The ground state's angular momentum in a quantum ring in a non-uniform field

The Hamiltonian H = (−i∇ − A)² + 4r² acts on the continuum ring 1/2 < r < 1, with ψ = 0 at r = 1/2 and ψ = 0 at r = 1. The field is B = 6 − 8r², in the hole too, so A_φ = 3r − 2r³. Which angular factor e^(imφ) has the lowest level E, and what is E?

Bounds are rounded outwards (lower ones down, upper ones up). Gaps come from the printed numbers.

The enclosed flux is Φ = 3r² − 2r⁴ quanta, and sector m has the potential (m − Φ)²/r² + 4r². Since 0.625 ≤ Φ ≤ 1.125, any m < 0 or m > 2 has a higher potential everywhere than the nearer of those two, and can't be lowest. Put r = 1/2 + ½x and call the radial function f(x). For f > 0 obeying the boundary conditions, a sector's lowest level lies within the range of Hf/f (Barta). When its numerator and denominator are expanded in x^j(1 − x)^(n − j), with n the larger degree, Hf/f is a weighted mean of the ratios of their coefficients. Numerical solutions suggest separating the sectors at 42.4.

m = 1: Hf = [−(64 + 128x + 64x²)f″ − (64 + 64x)f′ + (25 + 16x + 160x² + 88x³ − 42x⁴ − 16x⁵ + 16x⁶ + 8x⁷ + x⁸)f]/(16 + 32x + 16x²).
  f = x(1 − x)(6 + 3x − 5x² − 2x³ + 2x⁴), f′ = 6 − 6x − 24x² + 12x³ + 20x⁴ − 12x⁵,
  Hf/f = (3990 + 10155x + 4979x² − 5778x³ − 5378x⁴ − 950x⁵ + 402x⁶ + 436x⁷ − 102x⁸ − 101x⁹ + 11x¹⁰ + 14x¹¹ + 2x¹²)/(96 + 240x + 112x² − 144x³ − 112x⁴ + 32x⁵ + 32x⁶).
The ratios are 3990/96 ≈ 41.56, 58035/1392 ≈ 41.69, 380024/9088 ≈ 41.82, 1480337/35296 ≈ 41.94, 3817300/90752 ≈ 42.06, 6856728/162624 ≈ 42.16, 8781776/208128 ≈ 42.19, 8060100/191584 ≈ 42.07, 5242160/125856 ≈ 41.65, 2342976/57552 ≈ 40.71, 676864/17408 ≈ 38.88, 111616/3136 ≈ 35.59, 7680/256 ≈ 30.00, all below 42.4.

m = 0: Hf = [−(64 + 64x)f″ − 64f′ + (41 + 103x + 57x² − 33x³ − 25x⁴ + 9x⁵ + 7x⁶ + x⁷)f]/(16 + 16x).
  f = x(1 − x)(34 + 17x − 29x² − 3x³ + 5x⁴), f′ = 34 − 34x − 138x² + 104x³ + 40x⁴ − 30x⁵,
  Hf/f = (23410 + 32743x − 5820x² − 14783x³ − 3168x⁴ + 1182x⁵ + 1500x⁶ − 198x⁷ − 338x⁸ − 5x⁹ + 32x¹⁰ + 5x¹¹)/(544 + 816x − 192x² − 512x³ + 32x⁴ + 80x⁵).
The ratios are 23410/544 ≈ 43.033, 290253/6800 ≈ 42.684, 1609160/37888 ≈ 42.471, 5268922/124240 ≈ 42.409, 11323508/266464 ≈ 42.495, 16767652/392528 ≈ 42.717, 17447552/405248 ≈ 43.054, 12747352/293168 ≈ 43.481, 6401712/145600 ≈ 43.968, 2101536/47264 ≈ 44.464, 404928/9024 ≈ 44.872, 34560/768 ≈ 45.000, all above 42.4.

m = 2: Hf = [−(64 + 128x + 64x²)f″ − (64 + 64x)f′ + (137 − 112x + 160x² + 152x³ − 26x⁴ − 16x⁵ + 16x⁶ + 8x⁷ + x⁸)f]/(16 + 32x + 16x²).
  f = x(1 − x)(28 + 14x − 20x² − 9x³ + 7x⁴), f′ = 28 − 28x − 102x² + 44x³ + 80x⁴ − 42x⁵,
  Hf/f = (20476 + 43198x + 23980x² − 12593x³ − 15961x⁴ − 6076x⁵ + 496x⁶ + 2066x⁷ − 218x⁸ − 402x⁹ + 20x¹⁰ + 47x¹¹ + 7x¹²)/(448 + 1120x + 576x² − 560x³ − 496x⁴ + 80x⁵ + 112x⁶).
The ratios are 20476/448 ≈ 45.71, 288910/6496 ≈ 44.48, 1850574/42464 ≈ 43.58, 7107817/165360 ≈ 42.98, 18213092/426944 ≈ 42.66, 32762820/769488 ≈ 42.58, 42366344/992096 ≈ 42.70, 39614340/921424 ≈ 42.99, 26527664/611520 ≈ 43.38, 12375008/282704 ≈ 43.77, 3804160/86400 ≈ 44.03, 688448/15680 ≈ 43.91, 55040/1280 ≈ 43.00, all above 42.4.

So the ground state has m = 1. Polynomials fitted to flatten Hf/f about the numerical energies, checked exactly, for it and for m = 0, which lies about 1.86 higher:
degree | E ≥ | E ≤ | m = 0 level ≥ | ≤ | E's gap/splitting | seconds
4 | 38 | 59 | 39 | 60 | 11 | 0.01
6 | 40.8 | 41.9 | 42.82 | 43.55 | 0.59 | 0.02
8 | 41.306 | 41.323 | 43.166 | 43.179 | 0.0091 | 0.03
11 | 41.314142 | 41.314199 | 43.172224 | 43.172247 | 3.1e-5 | 0.04
15 | 41.314170213 | 41.314170246 | 43.172235444 | 43.172235461 | 1.8e-8 | 0.06

The candidate sectors' lowest levels are about 43.172 (m = 0), 41.314 (m = 1) and 43.180 (m = 2). The commutator bound H ≥ B + 4r² gives only 2.

The lowest sector as B is scaled:
factor | m | lower | upper
0.3 | 0 | 41.4616 | 41.4617
0.55 | 1 | 41.6780 | 41.6781
0.85 | 1 | 41.3509 | 41.3510
1 | 1 | 41.3141 | 41.3142
1.1 | 1 | 41.3366 | 41.3367
So E is lower at factor 0.85 than at 0.55, although the field is stronger.